Two electrons in LiH₃⁴⁺, with neighbouring nuclei 0.6 bohr apart

Nuclei of charges 3, 1, 1 and 1 are fixed with the last three 0.6 bohr from the first, in a plane at 120°. In atomic units and in the continuum, an electron has h = −∇²/2 − Σ Zₖ/rₖ. Bound the lowest level E of H = h₁ + h₂ + 1/r₁₂.

Final and intermediate bounds are rounded outwards (lower ones down, upper ones up). Gaps come from the printed bounds.

1. The united atom. Sharing the kinetic energy and the repulsion as 1/2, 1/6, 1/6, 1/6 makes H an average of ions of charge 6. Their bare ground state has ⟨r₁₂⟩ = 35/96, so Bazley's projection gives E ≥ −36 + min(96/35, 27/2) = −1164/35 ≥ −33.26.

2. The two lowest levels e₁ and e₂ of h. With K = (κ² − ∇²)/2, each 1/rₖ is K/κ on e^(−κrₖ) and at most K/(2κ) on its K-orthogonal complement (Coulomb Sturmians). In K's inner product their normalized overlap is S = (1 + κd)e^(−κd) at distance d. So h's nth level is at least −κ²/2 if Σ Zₖ + λₙ ≤ 2κ, where λₙ is the nth largest eigenvalue of SₖₗZₗ.
At κ = 4.62, S is at most 0.2359 (d = 0.6) and 0.0477 (d = 0.6√3), and λ₁ is at most the largest row sum with the weights 1, 0.33, 0.33, 0.33:
nucleus 1: 3 + 0.99·0.2359 ≤ 3.234
nuclei 2, 3 and 4: 1 + (3·0.2359 + 0.66·0.0477)/0.33 ≤ 3.240
As 6 + 3.240 ≤ 2·4.62, e₁ ≥ −4.62²/2 ≥ −10.68.
At κ = 3.62, S, rounded up by less than 0.001, is 0.362 and 0.111, and by interlacing λ₂ is at most the largest absolute row sum after removing nucleus 1:
nuclei 2, 3 and 4: 1 + 2·0.111 = 1.222
As 6 + 1.222 ≤ 2·3.62, e₂ ≥ −6.56. Without repulsion, E ≥ −2·10.68 = −21.36.

3. Projecting on the unknown orbital. With Δ = e₂ − e₁, the dipole sum rule limits each coordinate's variance in h's ground state to 1/(2Δ), so ⟨r₁₂⟩ ≤ √(3/Δ) for two electrons in it. Bazley's bound 2e₁ + min(√(Δ/3), Δ) rises with both levels, so their lower bounds may stand in.
E ≥ −2·10.68 + min(√(4.12/3), 4.12) ≥ −20.19.

4. A trial state. Put both electrons in e^(−s) at nucleus 1, with s = 3r. Its kinetic energy is (1/2)·3², its self-repulsion is (5/8)·3, and its potential is 3·v(s), with v = 1/s − (1/s + 1)e^(−2s).
Charge 3 at the centre: v = 1.
Charge 3 at distance 0.6: s = 1.8 and v ≥ 0.51305.
So E ≤ 3² − 6·(3 + 3·0.51305) + (5/8)·3 ≤ −16.35.

Result: −20.19 ≤ E ≤ −16.35. Relative to the trial state's total binding, 16.35, the gaps are 103% (united atom), 30.6% (no repulsion) and 23.5% (sum rule). A Gaussian basis gives e₁ ≈ −9.25 and e₂ ≈ −4.27 (uncertified), with which step 3 would give −17.21.

Second case. Nuclei of charges 3, 1, 1 and 1 are fixed with the last three 1.1 bohr from the first, in a plane at 120°.

1. The united atom. As in the last case.

2. The two lowest levels e₁ and e₂ of h.
At κ = 4.51, S is at most 0.0418 (d = 1.1) and 0.0018 (d = 1.1√3), and λ₁ is at most the largest row sum with the weights 1, 0.063, 0.063, 0.063:
nucleus 1: 3 + 0.189·0.0418 ≤ 3.008
nuclei 2, 3 and 4: 1 + (3·0.0418 + 0.126·0.0018)/0.063 ≤ 2.995
As 6 + 3.008 ≤ 2·4.51, e₁ ≥ −4.51²/2 ≥ −10.18.
At κ = 3.51, S, rounded up by less than 0.001, is 0.103 and 0.010, and by interlacing λ₂ is at most the largest absolute row sum after removing nucleus 1:
nuclei 2, 3 and 4: 1 + 2·0.010 = 1.02
As 6 + 1.02 ≤ 2·3.51, e₂ ≥ −6.17. Without repulsion, E ≥ −2·10.18 = −20.36.

3. Projecting on the unknown orbital.
E ≥ −2·10.18 + min(√(4.01/3), 4.01) ≥ −19.21.

4. A trial state. Put both electrons in e^(−s) at nucleus 1, with s = 2.7r. Its kinetic energy is (1/2)·2.7², its self-repulsion is (5/8)·2.7, and its potential is 2.7·v(s), with v = 1/s − (1/s + 1)e^(−2s).
Charge 3 at the centre: v = 1.
Charge 3 at distance 1.1: s = 2.97 and v ≥ 0.33318.
So E ≤ 2.7² − 5.4·(3 + 3·0.33318) + (5/8)·2.7 ≤ −12.62.

Result: −19.21 ≤ E ≤ −12.62. Relative to the trial state's total binding, 12.62, the gaps are 164% (united atom), 61.3% (no repulsion) and 52.2% (sum rule). A Gaussian basis gives e₁ ≈ −7.23 and e₂ ≈ −3.59 (uncertified), with which step 3 would give −13.36.